One biased qubit and three modes with transverse and tilted coupling

With Pauli matrices X, Y, Z and untruncated oscillators a, b and c, in units of a's quantum,
H = 0.1X + 0.5Z + a†a + 0.5b†b + c†c + 0.8X(a + a†) + (X + 0.5Z)(b + b†) + 0.5X(c + c†).
Bound the ground energy E from below, by sums of squares and by constraints on the ground state's moments.

Bounds are rounded outwards (lower ones down, upper ones up). Gaps and percentages come from the printed numbers, unless stated otherwise.

H is real. A Ritz state with up to 20 quanta gives E ≤ −3.5434802, which is S ≈ 3.03 below the uncoupled level at −0.510. Dropping the squares A†A with A = 0.8X + a, 0.5A†A with A = 2X + Z + b and A†A with A = 0.5X + c leaves −3.39 + 0.1X + 0.5Z, so E ≥ −3.9000, a gap of 0.12 S.

Any other squares A†A may be dropped too, if what remains acts on the qubit alone. Letting A combine a, a†, b, b†, c, c† and qubit operators of the same symmetry gives −3.6493, closing 70% of that gap. Further terms in A, the best pair first, with the runners-up in brackets:
iYb and iYb†: −3.5608, 95% closed (in their place, the pair with Zb would reach about −3.5687 and that with iYa −3.5744).
Zb and Zb†: −3.5472, 99% closed (in their place, the pair with Xb would reach about −3.5533 and that with Xa −3.5542).

Pruned and rounded, such a certificate is H = R + Σ Qᵢⱼvᵢ†vⱼ, with Q positive semidefinite and given by its lower triangle:
v = (X, iY, Z, a, a†, c, iYb, iYb†, Zb, Zb†),
Q = [1.386; −0.25, 0.526; −0.858, 0.04, 1.672; 0.725, −0.04, 0.109, 0.989; 0.075, −0.04, −0.109, 0, 0.011; 0.5, 0, 0, 0, 0, 1; −0.433, −0.108, 0.844, −0.006, −0.046, 0, 0.464; −0.067, 0.072, 0.008, −0.046, −0.006, 0, −0.011, 0.012; −0.033, 0.074, 0.018, 0.006, −0.006, 0, −0.01, 0.01, 0.012; −0.033, 0.074, 0.018, 0.006, −0.006, 0, −0.01, 0.01, 0.011, 0.012].
Expanding reproduces H's terms with oscillators, for example:
Xa: 0.725 + 0.075 = 0.8
Xb: 0.074 + 0.074 + 0.844 + 0.008 = 1
Zb: 0.433 + 0.067 = 0.5
Xc: 0.5
a†a: 0.989 + 0.011 = 1
b†b: 0.464 + 0.012 + 0.012 + 0.012 = 0.5
c†c: 1
b: −0.108 + 0.072 + 0.018 + 0.018 = 0
iYa: 0.04 − 0.04 = 0
Za: 0.109 − 0.109 = 0
What remains is R = −3.619, so E ≥ −3.619. This short version closes 79% of the first gap.

Allowing every A that is linear in the oscillators is the same as minimizing ⟨H⟩ over moments of degree 2 with all ⟨A†A⟩ ≥ 0, and gives −3.54361. An eigenstate also has ⟨[H, O]⟩ = 0, which that optimum violates. Of the most violated cases, these four gain most, with shares from unrounded bounds:
[H, Zb] = −0.5 − iY − 0.2iYb − 0.5Zb − 1.6i(Yab + Ya†b) − 2i(Yb² + Yb†b) − i(Ybc + Yc†b) has the mean 0.054. Imposed alone, it closes 27% of what is left.
[H, Za] = −0.8iY − 0.2iYa − Za − 1.6i(Ya² + Ya†a) − 2i(Yab + Yb†a) − i(Yac + Yc†a) has the mean 0.024. Imposed alone, it closes 20% of what is left.
[H, Xb] = −1 + 0.5iY − 0.5Xb + iYb + i(Yb² + Yb†b) has the mean −0.019. Imposed alone, it closes 19% of what is left.
[H, Zc] = −0.5iY − 0.2iYc − Zc − 1.6i(Yac + Ya†c) − 2i(Ybc + Yb†c) − i(Yc² + Yc†c) has the mean 0.015. Imposed alone, it closes 9.3% of what is left.
A ground state has ⟨O†[H, O]⟩ ≥ 0 as well, since O cannot lower its energy. The cases that limit the fourth moments are
O = a²: ⟨1.6Xa†²a + 2a†²a²⟩ ≤ 0.
O = ab: ⟨Xa†b†a + 0.5Za†b†a + 0.8Xa†b†b + 1.5a†b†ab⟩ ≤ 0.
O = ac: ⟨0.5Xa†c†a + 0.8Xa†c†c + 2a†c†ac⟩ ≤ 0.
O = b²: ⟨2Xb†²b + Zb†²b + b†²b²⟩ ≤ 0.
O = bc: ⟨0.5(Xb†c†b + Zb†c†c) + Xb†c†c + 1.5b†c†bc⟩ ≤ 0.
O = c²: ⟨Xc†²c + 2c†²c²⟩ ≤ 0.

In the table O runs over the products whose commutator fits the degree, and ⟨Oᵢ†[H, Oⱼ]⟩ is a positive matrix. A row keeps the bound from a subset of its constraints if that came out higher.
constraints | moments | lower bound | gap/S | time
degree 2: squares | 59 | −3.54361 | 4.3e-5 | 10 ms
and [H, O] | 59 | −3.543525 | 1.5e-5 | 20 ms
and O†[H, O] | 59 | −3.543525 | 1.5e-5 | 40 ms
degree 4: squares alone | 429 | −3.54361 | 4.3e-5 | 0.3 s
and O†[H, O] for O = a², ab, ac, b², bc, c² | 429 | −3.543491 | 3.6e-6 | 0.3 s
and [H, O] | 429 | −3.5434853 | 1.7e-6 | 0.4 s
and O†[H, O] | 429 | −3.5434853* | 1.7e-6 | 0.9 s
*Proved, but the solver was too inaccurate to tell whether these constraints give more.
Squares of degree 4 alone gain nothing, as their quartic terms cannot cancel. The solver's residuals are bounded with the ground state's ‖aᵏψ‖ ≤ 0.8ᵏ, ‖bᵏψ‖ ≤ 3ᵏ and ‖cᵏψ‖ ≤ 0.5ᵏ, which follow from taking those powers for O. Maximizing ⟨H⟩ under the last row's constraints gives E ≤ −3.01 with no trial state.

With ⟨H⟩ held below the Ritz bound, the sixth row encloses these moments of the equal mixture of ground states:
moment | first row's optimum (uncertified) | proved
⟨X⟩ | −0.906 | [−0.9106, −0.9104]
⟨Z⟩ | −0.408 | [−0.4092, −0.4090]
⟨Xa⟩ | −0.674 | [−0.6737, −0.6736]
⟨Xb⟩ | −2.030 | [−2.0300, −2.0299]
⟨Zb⟩ | −0.914 | [−0.9153, −0.9151]
⟨Xc⟩ | −0.421 | [−0.4211, −0.4210]
⟨a²⟩ | 0.539 | [0.5389, 0.5390]
⟨a†a⟩ | 0.531 | [0.5314, 0.5315]
⟨b†b⟩ | 4.971 | [4.9740, 4.9743]